The best order of 9 unequal ions in a linear harmonic trap

9 classical particles move on the x axis: 3 of kind A (charge q = 1, trap energy 0.5x²), 5 of kind B (charge q = 3, trap energy 0.5x²) and 1 of kind C (charge q = 6, trap energy 0.5x²). A pair at distance r adds qq′/r. Find the order in the ground state, and enclose its energy E₀.

Bounds, including the cost of other orders, are rounded outwards (lower ones down, upper ones up), and the closest rival's energy down and its slack up. Percentages come from the printed bounds.

Clusters first. Write each trap energy as kx²/2. The k total 9, so Lagrange's identity bounds the trap energy below by Σ_pairs kk′r²/18, and each pair can be minimized alone.
pair | number | energy | best r | minimum
AA | 3 | (1/18)r² + 1/r | 2.08 | 0.7211
AB | 15 | (1/18)r² + 3/r | 3 | 1.5000
AC | 3 | (1/18)r² + 6/r | 3.78 | 2.3811
BB | 10 | (1/18)r² + 9/r | 4.327 | 3.1201
BC | 5 | (1/18)r² + 18/r | 5.451 | 4.9529
So E₀ ≥ 87.77. The sum of a triple's three such pair energies has the minimum (certified as below) AAA 2.414 (×1), AAB 3.975 (×15), AAC 5.738 (×3), BAB 6.283 (×30), BAC 8.936 (×15), BBB 10.444 (×10), BBC 14.119 (×10). Each pair lies in 7 triples, and dividing the total by 7 gives E₀ ≥ 92.48. The 126 clusters of 4, divided by 21, give 98.13. The 126 clusters of 5, divided by 35, give 102.99.

In a fixed order each pair energy is convex in x′ − x, so it lies above its tangent at trial positions, a constant force qq′/r². The particles then decouple. With G the net force on one from the others, minimizing kx²/2 − Gx gives E ≥ E_trial − Σ (kx − G)²/(2k) for that whole order. Take BBBAAABBC at −4.85, −3.12, −1.66, −0.68, −0.09, 0.51, 1.48, 2.97, 5.45. For each later particle, a row gives the distance, the pair energy and the force on that particle.
B₁ | 1.73, 5.202, 3.007 | 3.19, 2.821, 0.884 | 4.17, 0.719, 0.173 | 4.76, 0.63, 0.132 | 5.36, 0.56, 0.104 | 6.33, 1.422, 0.225 | 7.82, 1.151, 0.147 | 10.3, 1.748, 0.17
B₂ | 1.46, 6.164, 4.222 | 2.44, 1.23, 0.504 | 3.03, 0.99, 0.327 | 3.63, 0.826, 0.228 | 4.6, 1.957, 0.425 | 6.09, 1.478, 0.243 | 8.57, 2.1, 0.245
B₃ | 0.98, 3.061, 3.124 | 1.57, 1.911, 1.217 | 2.17, 1.382, 0.637 | 3.14, 2.866, 0.913 | 4.63, 1.944, 0.42 | 7.11, 2.532, 0.356
A₄ | 0.59, 1.695, 2.873 | 1.19, 0.84, 0.706 | 2.16, 1.389, 0.643 | 3.65, 0.822, 0.225 | 6.13, 0.979, 0.16
A₅ | 0.6, 1.667, 2.778 | 1.57, 1.911, 1.217 | 3.06, 0.98, 0.32 | 5.54, 1.083, 0.195
A₆ | 0.97, 3.093, 3.188 | 2.46, 1.22, 0.496 | 4.94, 1.215, 0.246
B₇ | 1.49, 6.04, 4.054 | 3.97, 4.534, 1.142
B₈ | 2.48, 7.258, 2.927
particle | G | kx | slack
B₁ | −4.842 | −4.85 | 3.2×10⁻⁵
B₂ | −3.187 | −3.12 | 0.0022
B₃ | −1.561 | −1.66 | 0.0049
A₄ | −0.806 | −0.68 | 0.0079
A₅ | 0.039 | −0.09 | 0.0083
A₆ | 0.523 | 0.51 | 8.5×10⁻⁵
B₇ | 1.415 | 1.48 | 0.0021
B₈ | 2.978 | 2.97 | 3.2×10⁻⁵
C₉ | 5.441 | 5.45 | 4.1×10⁻⁵
The rows' pair energies sum to 14.253 + 14.745 + 13.696 + 5.725 + 5.641 + 5.528 + 10.574 + 7.258, and the trap adds 38.728. The minimum for BBBAAABBC is therefore in [116.122, 116.149].

trial for BBBAAABBC | lower | upper | gap/E₀
equal spacing 1.3 from −5.2, matched to the equilibrium | −7 | 131 | 119%
equilibrium rounded to 0.1 | 115.43 | 116.20 | 0.66%
equilibrium rounded to 0.01 | 116.122 | 116.149 | 0.023%
equilibrium rounded to 0.001 | 116.14697 | 116.14717 | 0.00017%
Measured from the final upper bound, the cluster bounds leave 24%, 20%, 16% and 11%.

The closest rival, BBBAABABC, taken at −4.9, −3.18, −1.72, −0.74, −0.13, 0.78, 1.7, 2.85, 5.35, has the unbalanced forces −0.006, −0.021, 0.034, −0.007, −0.001, −0.073, 0.044, 0.038, −0.017, so it can't go below its energy less its slack, 116.910 − 0.006 = 116.904. Certifying all 252 orders (up to reflection) at their equilibria, in interval arithmetic, took 0.6 s. The table has the lowest 14 and the highest two.
rank | order | spacings | E, at least
1 | BBBAAABBC | 1.73, 1.47, 0.97, 0.60, 0.60, 0.96, 1.49, 2.48 | 116.14716
2 | BBBAABABC | 1.72, 1.46, 0.98, 0.61, 0.91, 0.93, 1.15, 2.49 | 116.910
3 | BBABAABBC | 1.74, 1.14, 0.91, 0.91, 0.61, 0.97, 1.49, 2.47 | 117.094
4 | BBBBAAABC | 1.70, 1.45, 1.34, 0.89, 0.59, 0.62, 1.13, 2.51 | 117.23
5 | BBBABAABC | 1.71, 1.46, 1.00, 0.91, 0.88, 0.63, 1.13, 2.50 | 117.25
6 | BBAABABBC | 1.75, 1.12, 0.63, 0.87, 0.92, 0.99, 1.48, 2.46 | 117.61
7 | BBAAABBBC | 1.76, 1.12, 0.62, 0.59, 0.88, 1.33, 1.48, 2.45 | 117.77
8 | BBABABABC | 1.73, 1.13, 0.91, 0.93, 0.93, 0.92, 1.15, 2.49 | 117.93
9 | BBABBAABC | 1.73, 1.13, 0.90, 1.28, 0.88, 0.63, 1.13, 2.50 | 118.42
10 | BBAABBABC | 1.74, 1.12, 0.62, 0.87, 1.28, 0.92, 1.15, 2.48 | 118.60
11 | BBBAABBAC | 1.71, 1.46, 0.98, 0.61, 0.91, 1.33, 0.96, 2.18 | 119.04
12 | BBBBAABAC | 1.70, 1.45, 1.33, 0.90, 0.61, 0.98, 0.97, 2.19 | 119.14
13 | BBBABABAC | 1.71, 1.45, 1.00, 0.91, 0.91, 1.00, 0.96, 2.18 | 119.24
14 | BABBAABBC | 1.43, 0.92, 1.32, 0.91, 0.61, 0.97, 1.48, 2.47 | 119.39
251 | AABBBCBBA | 0.68, 0.81, 1.24, 1.25, 1.64, 1.63, 1.34, 0.89 | 146.46
252 | AABBCBBBA | 0.67, 0.81, 1.24, 1.60, 1.62, 1.29, 1.34, 0.89 | 146.91
The first equilibrium's energy is at most 116.14717. So 116.14716 ≤ E₀ ≤ 116.14717, and the ground state is BBBAAABBC. Any inequivalent order costs at least 0.76 more, about 0.65% of E₀.